Tsirelson's bound for a Bell operator with 5 + 4 observables

Hermitian operators Aᵢ on one system and Bⱼ on another all square to 1. Let E₀ be the least mean of H over all such operators and all states. Does the bound for numbers ±1 still hold?
  (a) H = A₁(3B₁ + 2B₂ + 3B₃ + 2B₄) + A₂(3B₁ + 3B₂ − B₃ − 3B₄) + A₃(B₁ − 3B₄) + A₄(3B₂ + 2B₄) + A₅(3B₂ − 2B₄)
  (b) H = A₁(B₁ + B₂ + B₃ + B₄) + A₂(B₁ − B₂ + B₃ + B₄) + A₃(B₁ − B₄) + A₄(B₂ + B₄) + A₅(B₂ − B₄)
  (c) H = A₁(3B₁ + 2B₂ + 2B₃ + B₄) + A₂(3B₁ + B₂ − 3B₃ − B₄) + A₃(B₁ + B₄) + A₄(B₂ − 3B₄) + A₅(B₂ − 3B₄)

Bounds are rounded outwards (lower ones down, upper ones up). Percentages come from the rounded numbers as printed.

(a) Write H = Σ AᵢCᵢ. With numbers ±1, the best A's give −Σ|Cᵢ|, and B₁ = 1 loses nothing. The signs of the B's give Σ|Cᵢ| = 20 for ++++, 24 for +++−, 16 for ++−+, 20 for ++−−, 18 for +−++, 14 for +−+−, 10 for +−−+, 18 for +−−−. So classically H ≥ −24.

For operators, with braces for anticommutators,
  C₁² = 26 + 6{B₁, B₂} + 9{B₁, B₃} + 6{B₁, B₄} + 6{B₂, B₃} + 4{B₂, B₄} + 6{B₃, B₄}
  C₂² = 28 + 9{B₁, B₂} − 3{B₁, B₃} − 9{B₁, B₄} − 3{B₂, B₃} − 9{B₂, B₄} + 3{B₃, B₄}
  C₃² = 10 − 3{B₁, B₄}
  C₄² = 13 + 6{B₂, B₄}
  C₅² = 13 − 6{B₂, B₄}
Weights are chosen roughly in proportion to 1/√⟨Cᵢ²⟩ at a numerical minimum of ⟨H⟩. The anticommutators cancel or fit into squares: W = C₁² + C₂² + 2C₃² + 3C₄² + 2C₅² = 139 + 15{B₁, B₂} + 6{B₁, B₃} − 9{B₁, B₄} + 3{B₂, B₃} + {B₂, B₄} + 9{B₃, B₄} = 197 − [(3/7)(7B₁ − 5B₂ − 2B₃ + 3B₄)² + (1/252)(38B₂ − 45B₃ + 36B₄)² + (1/20)(−2B₂ + 5B₃)² + (16/45)B₂²] ≤ 197. As ⟨AᵢCᵢ⟩² ≤ ⟨Cᵢ²⟩, Cauchy–Schwarz gives ⟨H⟩² ≤ (1 + 1 + 1/2 + 1/3 + 1/2)·197 = 1970/3, and E₀ ≥ −25.6256.

In a singlet, spin components along unit vectors a and b have the mean product −a·b, so an Aᵢ along Cᵢ gives minus its length. With Pauli matrices Z and X, take B₁ = Z, B₂ = Z, B₃ = (1/2)Z + (√3/2)X, B₄ = −(1/2)Z + (√3/2)X. Then
  C₁ = (11/2)Z + (5√3/2)X, of length 7
  C₂ = 7Z − 2√3 X, of length √61
  C₃ = (5/2)Z − (3√3/2)X, of length √13
  C₄ = 2Z + √3 X, of length √7
  C₅ = 4Z − √3 X, of length √19
and ⟨H⟩ = −7 − √7 − √13 − √19 − √61 ≤ −25.4204, which breaks the classical bound.

Hence −25.6256 ≤ E₀ ≤ −25.4204, a gap of 14% of the trial state's violation of the classical bound (25.4204 − 24 = 1.4204).

(b) The signs of the B's give Σ|Cᵢ| = 8 for ++++, 6 for +++−, 4 for ++−+, 6 for ++−−, 8 for +−++, 6 for +−+−, 4 for +−−+, 6 for +−−−. So classically H ≥ −8.

For operators,
  C₁² = 4 + {B₁, B₂} + {B₁, B₃} + {B₁, B₄} + {B₂, B₃} + {B₂, B₄} + {B₃, B₄}
  C₂² = 4 − {B₁, B₂} + {B₁, B₃} + {B₁, B₄} − {B₂, B₃} − {B₂, B₄} + {B₃, B₄}
  C₃² = 2 − {B₁, B₄}
  C₄² = 2 + {B₂, B₄}
  C₅² = 2 − {B₂, B₄}
Then W = C₁² + C₂² + 3C₃² + 2C₄² + 2C₅² = 22 + 2{B₁, B₃} − {B₁, B₄} + 2{B₃, B₄} = 28 − [(B₁ − 2B₃ + B₄)²] ≤ 28. So ⟨H⟩² ≤ (1 + 1 + 1/3 + 1/2 + 1/2)·28 = 280/3, and E₀ ≥ −9.6610.

Take B₁ = Z, B₂ = (3/5)Z + (4/5)X, B₃ = (4/5)Z − (3/5)X, B₄ = (3/5)Z − (4/5)X. Then
  C₁ = 3Z − (3/5)X, of length 3√26/5
  C₂ = (9/5)Z − (11/5)X, of length √202/5
  C₃ = (2/5)Z + (4/5)X, of length 2√5/5
  C₄ = (6/5)Z, of length 6/5
  C₅ = (8/5)X, of length 8/5
and ⟨H⟩ ≤ −9.5963, which breaks the classical bound.

Hence −9.6610 ≤ E₀ ≤ −9.5963, a gap of 4.1% of the trial state's violation of the classical bound (9.5963 − 8 = 1.5963).

(c) The signs of the B's give Σ|Cᵢ| = 14 for ++++, 16 for +++−, 16 for ++−+, 18 for ++−−, 16 for +−++, 6 for +−+−, 14 for +−−+, 12 for +−−−. So classically H ≥ −18.

For operators,
  C₁² = 18 + 6{B₁, B₂} + 6{B₁, B₃} + 3{B₁, B₄} + 4{B₂, B₃} + 2{B₂, B₄} + 2{B₃, B₄}
  C₂² = 20 + 3{B₁, B₂} − 9{B₁, B₃} − 3{B₁, B₄} − 3{B₂, B₃} − {B₂, B₄} + 3{B₃, B₄}
  C₃² = 2 + {B₁, B₄}
  C₄² = 10 − 3{B₂, B₄}
  C₅² = 10 − 3{B₂, B₄}
Then W = C₁² + C₂² + 6C₃² + 2C₄² + 2C₅² = 90 + 9{B₁, B₂} − 3{B₁, B₃} + 6{B₁, B₄} + {B₂, B₃} − 11{B₂, B₄} + 5{B₃, B₄} = 132 − [(3/2)(2B₁ − 3B₂ + B₃ − 2B₄)² + (B₂ − B₃ + 2B₄)² + (9/2)(B₂ + B₃)²] ≤ 132. So ⟨H⟩² ≤ (1 + 1 + 1/6 + 1/2 + 1/2)·132 = 418, and E₀ ≥ −√418 ≥ −20.4451.

Take B₁ = Z, B₂ = (4/5)Z + (3/5)X, B₃ = −X, B₄ = −X. Then
  C₁ = (23/5)Z − (9/5)X, of length √610/5
  C₂ = (19/5)Z + (23/5)X, of length √890/5
  C₃ = Z − X, of length √2
  C₄ = (4/5)Z + (18/5)X, of length 2√85/5
  C₅ = (4/5)Z + (18/5)X, of length 2√85/5
and ⟨H⟩ ≤ −19.6960, which breaks the classical bound.

Hence −20.4451 ≤ E₀ ≤ −19.6960, a gap of 44% of the trial state's violation of the classical bound (19.696 − 18 = 1.696).